Bounds on the width of the lowest band of a planar rotor in the potential −cos φ + 15 cos 3φ − 3 cos 4φ

A planar rotor has H = (n − g)² + V in units of its rotational constant, with V = −cos φ + 15 cos 3φ − 3 cos 4φ and n = −i d/dφ on functions of period 2π. A flux of g quanta threads its ring. V has a local minimum of −17.0 at φ = π; local minima of −14.4 at φ ≈ ±1.13; a local maximum of 11.0 at φ = 0; local maxima of 17.4 at φ ≈ ±2.16. Bound the width of the lowest band, Δ, which is the ground energy at g = ½ minus that at g = 0.

Bounds, including derived ones, are rounded outwards (lower ones down, upper ones up). The relative width of Δ's interval comes from the printed numbers.

Gauging g away makes ψ periodic at g = 0 and antiperiodic at g = ½. Let E₀ be the lowest periodic level, and E₊ and E₋ the lowest even and odd antiperiodic ones, so that Δ = min(E₊, E₋) − E₀. In z = cos φ, V = −24z⁴ + 60z³ + 24z² − 46z − 3. Each of these states has the sign of a known function G, so μₜ = ∫zᵗ Gψ dφ are moments of a positive measure (Handy and Bessis). Write (H − E)Gh = GR, with primes for d/dz. Then ∫GRψ = 0 for h = zᵗ is their recursion, and their Hankel minors are nonnegative.
For E₀, with G = 1 and μ₀ = 1:
  R = (z² − 1)h″ + zh′ + (−24z⁴ + 60z³ + 24z² − 46z − 3 − E)h
  −24μₜ₊₄ + 60μₜ₊₃ + 24μₜ₊₂ − 46μₜ₊₁ + [(t² − 3) − E]μₜ − t(t − 1)μₜ₋₂ = 0
  μ₄ = (−3 − E − 46μ₁ + 24μ₂ + 60μ₃)/24
  μ₅ = (−15 − 5E − 234μ₁ − 2Eμ₁ + 28μ₂ + 348μ₃)/48
  μ₆ = (−95 − 29E − 1354μ₁ − 10Eμ₁ + 240μ₂ − 4Eμ₂ + 1796μ₃)/96
  μ₂μ₄ − μ₃² = (−3μ₂ − Eμ₂ − 46μ₁μ₂ + 24μ₂² + 60μ₂μ₃ − 24μ₃²)/24 ≥ 0
For E₊, with G = cos(φ/2) and μ₀ = 1:
  R = (z² − 1)h″ + (2z − 1)h′ + (−24z⁴ + 60z³ + 24z² − 46z − 2.75 − E)h
  −24μₜ₊₄ + 60μₜ₊₃ + 24μₜ₊₂ − 46μₜ₊₁ + [0.25(4t² + 4t − 11) − E]μₜ − tμₜ₋₁ − t(t − 1)μₜ₋₂ = 0
  μ₄ = (−11 − 4E − 184μ₁ + 96μ₂ + 240μ₃)/96
  μ₅ = (−63 − 20E − 926μ₁ − 8Eμ₁ + 112μ₂ + 1392μ₃)/192
  μ₆ = (−391 − 116E − 5398μ₁ − 40Eμ₁ + 996μ₂ − 16Eμ₂ + 7184μ₃)/384
  μ₂μ₄ − μ₃² = (−11μ₂ − 4Eμ₂ − 184μ₁μ₂ + 96μ₂² + 240μ₂μ₃ − 96μ₃²)/96 ≥ 0
For E₋, with G = sin(φ/2) and μ₀ = 1:
  R = (z² − 1)h″ + (2z + 1)h′ + (−24z⁴ + 60z³ + 24z² − 46z − 2.75 − E)h
  −24μₜ₊₄ + 60μₜ₊₃ + 24μₜ₊₂ − 46μₜ₊₁ + [0.25(4t² + 4t − 11) − E]μₜ + tμₜ₋₁ − t(t − 1)μₜ₋₂ = 0
  μ₄ = (−11 − 4E − 184μ₁ + 96μ₂ + 240μ₃)/96
  μ₅ = (−47 − 20E − 926μ₁ − 8Eμ₁ + 112μ₂ + 1392μ₃)/192
  μ₆ = (−311 − 116E − 5334μ₁ − 40Eμ₁ + 996μ₂ − 16Eμ₂ + 7184μ₃)/384
  μ₂μ₄ − μ₃² = (−11μ₂ − 4Eμ₂ − 184μ₁μ₂ + 96μ₂² + 240μ₂μ₃ − 96μ₃²)/96 ≥ 0

An h with R > 0 contradicts this, and so excludes E. For G = 1 and E = −7.7,
  h = −z⁸ + 3z⁶ + 1.3z⁵ − 3.2z⁴ − 2.62z³ + 0.69z² + 1.443z + 0.467
  h′ = −8z⁷ + 18z⁵ + 6.5z⁴ − 12.8z³ − 7.86z² + 1.38z + 1.443
  h″ = −56z⁶ + 90z⁴ + 26z³ − 38.4z² − 15.72z + 1.38
  R = 24z¹² − 60z¹¹ − 96z¹⁰ + 194.8z⁹ + 158.1z⁸ − 235.92z⁷ − 132.26z⁶ + 129.698z⁵ + 56.212z⁴ − 30.982z³ − 10.767z² + 2.4631z + 0.8149
R is positive for −1 < z < 1, with minimum 0.0041 at z ≈ −0.967. Here h changes sign at z ≈ −0.710. Kept only where h < 0, so that hR < 0, the test function is a trial state of energy below E, so E₀ < −7.7.
For G = sin(φ/2) and E = −8.6,
  h = z⁸ + z⁷ − z⁵ − 2z⁴ − 1.1z³ + 1.2z² + 1.49z + 0.461
  h′ = 8z⁷ + 7z⁶ − 5z⁴ − 8z³ − 3.3z² + 2.4z + 1.49
  h″ = 56z⁶ + 42z⁵ − 20z³ − 24z² − 6.6z + 2.4
  R = −24z¹² + 36z¹¹ + 84z¹⁰ + 2z⁹ + 19.85z⁸ − 47.75z⁷ − 145.8z⁶ + 23.99z⁵ + 101.036z⁴ + 0.585z³ − 22.556z² − 0.5095z + 1.78685
R is positive for −1 < z < 1. As h > 0 too, the local energy E + R/h exceeds E, and E₋ > −8.6 (Barta).
The table has the best bounds found as more moments are used, each with an exactly checked h. Diagonalization guides the search for E.

moments up to | E₀ | E₊ | E₋ | Δ | seconds
z⁴ | [−17.06, 17.47] | [−16.78, 17.74] | [−16.76, 17.65] | ≤ 34.8 | 0.09
z⁶ | [−14.67, 12.03] | [−14.71, 11.91] | [−12.28, 14.11] | ≤ 26.6 | 0.09
z⁸ | [−11.26, 0.18] | [−8.88, 2.03] | [−11.11, 0.66] | ≤ 12.0 | 0.1
z¹⁰ | [−8.96, −6.08] | [−8.11, −6.30] | [−8.84, −6.77] | ≤ 2.19 | 0.1
z¹² | [−8.67, −7.87] | [−7.33, −7.10] | [−8.46, −7.93] | ≤ 0.74 | 0.1
z¹⁶ | [−8.214, −8.183] | [−7.2177, −7.2111] | [−8.208, −8.189] | ≤ 0.025 | 0.2
z²⁰ | [−8.19919, −8.19859] | [−7.214037, −7.213958] | [−8.19904, −8.19869] | ≤ 0.0005 | 0.3
z²⁴ | [−8.1988949, −8.1988880] | [−7.21399659, −7.21399640] | [−8.1988734, −8.1988697] | [0.0000146, 0.0000252] | 0.5
z²⁸ | [−8.198891484, −8.198891432] | [−7.2139965039, −7.2139965014] | [−8.198871631, −8.198871605] | [0.000019801, 0.000019879] | 0.8
z³² | [−8.1988914582, −8.1988914579] | [−7.2139965028, −7.2139965026] | [−8.1988716184, −8.1988716182] | [0.0000198395, 0.0000198400] | 0.9

The last interval for Δ has a width of 2.5×10⁻⁵ times its midpoint. At g = ½ the ground state is odd about φ = 0 in this gauge, and the first excitation energy lies in [0.9848751154, 0.9848751158].

The same method gives Δ as the moment of inertia is scaled, with V and the unit of energy kept. The factors 2 and 3 were not tried, as diagonalization gives too small a Δ there.

factor | Δ
0.5 | [0.0622026, 0.0622043]
1 | [0.0000198395, 0.0000198400]